Two-orbital bosons with pair exchange on the triangular lattice at filling 2

Each site of the infinite triangular lattice holds any number of bosons a and b, with n = n_a + n_b. A site has 6 neighbours.
H = −Σ_⟨ij⟩ K_ij + Σ u_i, with K_ij = a_i†a_j + b_i†b_j + h.c. and u = (45/2)n(n − 1) − (15/2)(a†² + b†²)(a² + b²).
Bound e, the lowest energy per site at mean density ⟨n⟩ = 2.

Bounds and percentage ranges are rounded outwards (lower ends down, upper ends up). Gaps and other percentages come from the printed numbers.

Anderson's bound writes H as a sum of overlapping cluster Hamiltonians h, each at least its lowest level. A chemical potential handles the density: replacing u by v = u − 18.2n shifts e by −36.4. Each h conserves N = Σ n, so small N can be diagonalized (levels at or near the minimum are rounded down, to certified floors). For the tail of large N, h is bounded by a sum of one-site floors, since ±K_ij ≤ n_i + n_j, and (a†² + b†²)(a² + b²) ≤ n² gives u ≥ −(45/2)n + 15n².
A bond has h = −K₁₂ + (1/6)(v₁ + v₂). For N = 0…4 the lowest levels are 0, −4.033, −7.175, −8.1394, −8.1394. For whole n the floor is 2.5n² − (467/60)n ≥ 5n − 15.85 on each end, so h ≥ 5N − 31.7, which is at least −6.7 from N = 5 on. So e ≥ 36.4 + 3 × (−8.1394) ≥ 11.981.

Trial states bound e from above. The best Gutzwiller product of one-site states that was found has n = 2. On-site energy 15 and hopping 0 give, allowing 0.001 for rounding errors, e ≤ 15.001. Products of clusters of 2 sites, holding 1/6 of the bonds, give 14.912. Those of 3 sites, holding 1/3 of the bonds, give 14.811. A pair gas starts from n = 2 everywhere, each site in its lowest state, with energy 15. Exciting a bond to the normalized first-order correction to its two sites costs Δ = 45, with matrix element τ = 2√2. Let ψ be the square root of a distribution that excites disjoint bonds with weight y² each, y = 0.06. As ψ ≥ 0 and no off-diagonal element of H is positive, other hops can be dropped, and a bond that is excited with probability w adds at most w(Δ − 2τ/y). The monomer–dimer recursion gives w ≥ 0.0034638. With 3 bonds per site that adds at most −0.5120, so e ≤ 14.488.

In the table, a cluster's bonds first have equal weights within a class, each with its share of its ends. Then each u, n and bond gets its own weight. The chemical potential is optimized for every entry. Sectors up to the listed N are certified one by one, on symmetric states, which hold the lowest level by Perron–Frobenius. Gaps from the reweighted bounds to 14.488 are relative to T = 0.980, the size of the retained hopping energy in the pair gas.
clusters | sites | N ≤ | states in the largest sector | e ≥ (equal) | e ≥ (reweighted) | gap | seconds
bonds | 2 | 18 | 670 | 11.981 | 11.981 | 256% | 0.4
pairs of adjacent bonds | 3 | 9 | 1036 | 12.870 | 13.115 | 140% | 0.5
triangles | 3 | 9 | 370 | 13.116 | 13.116 | 140% | 0.3
two triangles on one bond | 4 | 12 | 13668 | 13.512 | 13.608 | 90% | 4

Once averaged over the lattice's symmetries, a state has the same ⟨n⟩, ⟨u⟩ and ⟨K⟩ throughout each class, and reweighting exploits that. The optimum of the equally weighted two triangles on one bond has these uncertified averages:
part | averages | its best share of the class's u or K
α: 2 sites of degree 2 | ⟨n⟩ = 2.00, ⟨u⟩ = 16.53 | 0.13
β: 2 sites of degree 3 | ⟨n⟩ = 2.00, ⟨u⟩ = 16.87 | 0.87
4 bonds α–β | ⟨K⟩ = 1.08 | 0.67
1 bond β–β | ⟨K⟩ = 1.07 | 0.33
After reweighting, ⟨u⟩ = 16.73 on sites and ⟨K⟩ = 1.04 on bonds. Leaving the weights of n, of u or of the bonds unoptimized gives 13.524, 13.512 or 13.561. With all weights free, also making equivalent sites agree on every P(n) up to n = 5 adds nothing visible. At the reweighted optimum (13.608) the 4-site cluster has N = 8. Thus 13.608 ≤ e ≤ 14.488, and the Gutzwiller bound is too high by 52% to 143% of T.

With the hopping scaled by s, using reweighted triangles:
s | e ≥ | Gutzwiller e ≤
1/4 | 14.895 | 15.001
1/2 | 14.561 | 15.001
3/4 | 13.973 | 15.001
5/4 | 11.987 | 15.001
3/2 | 10.598 | 14.661
2 | 7.141 | 12.230
As e is concave in s, the true hopping energy at s = 1 is at least (7.141 − 14.488)/1 = −7.347 and at most (14.488 − 14.895)/0.75 < −0.542.